A Delsarte–Yudin test of an eigenspace embedding of the block graph of a Steiner system S(2, 3, 25) as a ground state of 1/r⁶ on S⁷⁴

N = 100 classical particles lie on the unit sphere in ℝ⁷⁵, and r is the chord between two. The energy E sums 1/r⁶ over all 4950 pairs, and E₀ is its minimum. The candidate is the vertices of the block graph of a Steiner system S(2, 3, 25), which is distance-regular with intersection array {33, 18; 1, 9}, projected on the eigenspace −3 of its adjacency matrix and normalized.

Bounds are rounded outwards (lower ones down, upper ones up). Unlike other decimals, differences from a bound (also as percentages) use its printed value.

A vertex has 33, 66 others at graph distances 1, 2. The eigenvalue equation for the inner products t_i at distance i reads 33t₁ = −3, 1 + 14t₁ + 18t₂ = −3t₁, so they are −1/11, 1/33. Their squares sum to 4/3 over all vertices, which confirms the dimension 100/(4/3) = 75.

With t = x·y = 1 − r²/2, a pair has f(t) = 1/(2 − 2t)³. The zonal polynomials of S⁷⁴ are P₁ = t, P₂ = (75t² − 1)/74, P₃ = (77t³ − 3t)/74, … Decimals are calculated from unrounded values, and then rounded.
t | partners n | f | P₂ | P₃
−1/11 | 33 | 1331/13824 | −23/4477 | 13/4477
1/33 | 66 | 35937/262144 | −169/13431 | −145/120879
So E/N = ½ Σ n f = 6.11258. The candidate's structure factors S_k = 1 + Σ n P_k are S₁ = 0, S₂ = 0, S₃ = 3724/3663, so it's a 2-design. Any configuration's S_k are sums of squares, and for h = Σ c_k P_k,
2E/N = 100c₀ − h(1) + Σ n (f − h) + Σ_(k≥1) c_k S_k.
A bound needs h ≤ f and c₁, c₂, … ≥ 0.

Interpolating f at its own −1/11, −1/11, 1/33, 1/33 gives Newton coefficients 1331/13824, 14641/55296, 0.593029, 1.06033, and h = 0.135037 + 0.416831 P₁ + 0.743636 P₂ + 1.01902 P₃. It proves E₀/N ≥ 5.5945, and misses the candidate by (c₃S₃)/2 ≈ 0.518.

In an ideal 2-design, the 99 partners would have Σt = −1, Σt² = 1/3. Radau quadrature puts them at −1 and the root of 147t + 1, that is at −1, −0.0068, with weights 0.33, 98.67. Let h touch f nearby. The divided differences of f at −1, 0, 0 are
order 0: 1/64, 1/8, 1/8
order 1: 7/64, 3/8
order 2: 17/64
Newton's products expand as
t + 1 = 1 + P₁
(t + 1)t = 1/75 + P₁ + (74/75) P₂
So h = 617/4800 + (3/8) P₁ + (629/2400) P₂. The slack f − h = (1/64)(t + 1)t²(31 − 44t + 17t²)/(1 − t)³ is nonnegative on [−1, 1). Hence E₀/N ≥ (100c₀ − h(1))/2 = (100 × 617/4800 − 49/64)/2, and
6.0442 ≤ E₀/N ≤ 6.1126.

These bounds differ by 0.0684, which is 11% of the 0.625 saved over random positions. Of the slack, 76.8% comes from t = −1/11 and 23.2% from t = 1/33.

Lower degrees give 6.00 (degree 1, contacts at −0.01).